Bounds on ground-state correlations in the t–J model on the sawtooth chain at n = 7/8

Spin-½ electrons move on an infinite one-dimensional lattice with sites A and B in each cell, and the operators c are projected so that no site is doubly occupied. Each cell's bonds, with the far end's cell offset in brackets, are of two types:
  α (base): A–A(1), with t = 1, J = 0.4
  β (teeth): A–B, B–A(1), with t = 1.5, J = 0.9
Coordination numbers are 4 for A, and 2 for B.

  H = Σ_bonds [−t T_ij + J(S_i·S_j − (1/4) n_i n_j)],

with T_ij = Σ_σ (c†_iσ c_jσ + h.c.), n_i = n_i↑ + n_i↓ and S_i the spin at i. There are n = 7/8 electrons per site, or 7/4 per cell, and e is the ground-state energy per site. What can be proved about ⟨n(A0) n(B0)⟩ and ⟨T(A0,A1)⟩ and about other local means, in any ground state averaged over the translations and point symmetries of H? Sites are named by position, so B1 is site B of cell 1.

Bounds and proved ranges are rounded outwards (lower ends down, upper ends up), and a tiny safety margin can shift even round values. Percentages and ratios come from the printed numbers.

Averaging also over spin rotations changes none of the means bounded here. The state's expectation values (moments) have the given density, and obey four more kinds of constraint. Minimizing and maximizing a mean over all symmetric moments that do so is a semidefinite program, whose dual certifies the range.

Positivity: ⟨O†O⟩ ≥ 0 for every O on one bond, and for all linear combinations of the following. Operators are taken from windows: those of radius 0 to 4, counted in bonds, around the site B0 hold 1, 3, 7, 11 and 15 sites. The largest supplies c_i. That of radius 2 supplies S_i; n_i; c†_i c_j; c_i c_j; ñ_i c_j; S_i c_j; S_i S_j; S_i c_l. Here a pair i, j is a bond; l is two bonds from i; ñ_i = n_i − 2/3. Adjoints and all spin components are included. Positivity is also imposed for all O on the sites A0 B0 A1 B1 A2. These involve 771 moments and give e ≥ −0.9977.

Energy: a ground state lies below every trial state. Uncorrelated sites, filled at random, have energy −539/2560. A Fermi sea with one fixed spin direction on each site in a quadrupled cell (a net spin of 0.06 per site, densities that differ by up to 0.51 on equivalent sites) gives e ≤ −0.5995. Matrix-product states of bond dimension 16, 40 and 100 give e ≤ −0.9689, −0.9696 and −0.9698. So the moments' energy is held below −0.9698.

Stationarity: ⟨[H, O]⟩ = 0 for every number-conserving O. A search among O of low degree gave 18 independent equations with no new moments, raising the bound to −0.9974. An example follows. We write S_ij = ½ c†_i σ c_j + h.c. (σ being the Pauli matrices).
O = Σ_σ c†_iσ c_jσ − h.c., with i = B1, j = A1, gives after merging equivalent terms
  −3⟨n(A1)⟩ + 3⟨n(B1)⟩ + ⟨T(A1,B1)⟩ − 1.5⟨T(A1,A2)⟩ + ⟨T(A0,B1)⟩ + 1.5⟨T(B0,B1)⟩ − 0.625⟨n(A1) T(B1,A2)⟩ + 0.75⟨n(B1) T(A1,A2)⟩ + 2.5⟨S(A1)·S(B1,A2)⟩ − 3⟨S(B1)·S(A1,A2)⟩ + 0.1⟨n(A0) T(A1,B1)⟩ − 0.5⟨n(A1) T(A0,B1)⟩ − 0.4⟨S(A0)·S(A1,B1)⟩ + 2⟨S(A1)·S(A0,B1)⟩ + 0.225⟨n(B0) T(A1,B1)⟩ − 0.75⟨n(A1) T(B0,B1)⟩ − 0.9⟨S(B0)·S(A1,B1)⟩ + 3⟨S(A1)·S(B0,B1)⟩ = 0.

Stability: the state is a ground state of H − μN for some chemical potential μ, so ⟨O†[H − μN, O]⟩ ≥ 0. This is imposed for linear combinations of one-site operators from the window of radius 2. Since μ is unknown, they have to conserve N. For Hermitian O it is the sum rule ⟨[O, [H, O]]⟩ ≥ 0:
  O = n(A0) gives 3⟨T(A0,B0)⟩ + 2⟨T(A0,A1)⟩ ≥ 0;
  O = Sᶻ(A0) gives 0.75⟨T(A0,B0)⟩ − 1.2⟨S(A0)·S(B0)⟩ + 0.5⟨T(A0,A1)⟩ − (8/15)⟨S(A0)·S(A1)⟩ ≥ 0.

The table has the proved ranges as constraints are added, and then as some are weakened again.
constraints | ⟨n(A0) n(B0)⟩ | ⟨T(A0,A1)⟩ | seconds
single bonds and energy | 0.7499 to 0.8751 | −0.353 to 0.501 | <0.1
positivity and energy | 0.7499 to 0.7626 | 0.174 to 0.389 | 5
+ stationarity | 0.7499 to 0.7616 | 0.211 to 0.340 | 4
+ stability | 0.7499 to 0.7616 | 0.211 to 0.340 | 4
all four, with the mean-field ceiling −0.5995 | 0.7499 to 0.8669 | −0.164 to 0.453 | 4
no energy ceiling | 0.7499 to 0.8751 | −0.173 to 0.473 | 3
no energy ceiling and no stability | 0.7499 to 0.8751 | −0.454 to 0.491 | 4
For ⟨n(A0) n(B0)⟩, stationarity narrows the range by 7.9%. With no ceiling it is 11 times as wide. For ⟨T(A0,A1)⟩, stationarity narrows the range by 40%. With no ceiling it is 5.0 times as wide, and there stability cuts 32% of the range.

With all constraints, the proved ranges are these, beside uncertified values.
mean | bonds apart | proved range | best trial state | mean field
⟨n(A0)⟩ | 0 | 0.825 to 0.854 | 0.840 | 0.874
⟨n(B0)⟩ | 0 | 0.896 to 0.925 | 0.910 | 0.876
⟨T(A0,A1)⟩ | 1 | 0.211 to 0.340 | 0.267 | 0.000
⟨T(A0,B0)⟩ | 1 | 0.207 to 0.240 | 0.228 | 0.177
⟨T(A0,B1)⟩ | 2 | −0.177 to 0.016 | −0.080 | 0.000
⟨T(A0,A2)⟩ | 2 | −0.287 to 0.043 | −0.112 | 0.000
⟨T(B0,B1)⟩ | 2 | −0.118 to 0.074 | −0.026 | −0.124
⟨S(A0)·S(B0)⟩ | 1 | −0.356 to −0.270 | −0.322 | −0.157
⟨S(A0)·S(A1)⟩ | 1 | −0.127 to 0.072 | −0.009 | 0.063
⟨S(A0)·S(B1)⟩ | 2 | −0.172 to 0.107 | −0.024 | −0.126
⟨S(A0)·S(A2)⟩ | 2 | −0.188 to 0.131 | −0.002 | 0.063
⟨S(B0)·S(B1)⟩ | 2 | 0.011 to 0.180 | 0.110 | 0.188
⟨n(A0) n(B0)⟩ | 1 | 0.7499 to 0.7616 | 0.7511 | 0.7500
⟨n(A0) n(A1)⟩ | 1 | 0.650 to 0.714 | 0.684 | 0.747
⟨n(B0) n(B1)⟩ | 2 | 0.792 to 0.850 | 0.821 | 0.753
⟨n(A0) n(A2)⟩ | 2 | 0.650 to 0.736 | 0.694 | 0.747

The sign of the spin correlation is antiferromagnetic for ⟨S(A0)·S(B0)⟩, and ferromagnetic for ⟨S(B0)·S(B1)⟩, and left open for ⟨S(A0)·S(A1)⟩, ⟨S(A0)·S(B1)⟩ and ⟨S(A0)·S(A2)⟩. The ranges prove, for instance, ⟨n(B0)⟩ > ⟨n(A0)⟩, ⟨S(A0)·S(A1)⟩ > ⟨S(A0)·S(B0)⟩, ⟨n(A0) n(B0)⟩ > ⟨n(A0) n(A1)⟩ and ⟨n(B0) n(B1)⟩ > ⟨n(A0) n(A2)⟩. They exclude the mean-field value of 10 of these means. The energy itself is known to 3.6% of the 0.7593 gained over the uncorrelated sites: −0.9974 ≤ e ≤ −0.9698.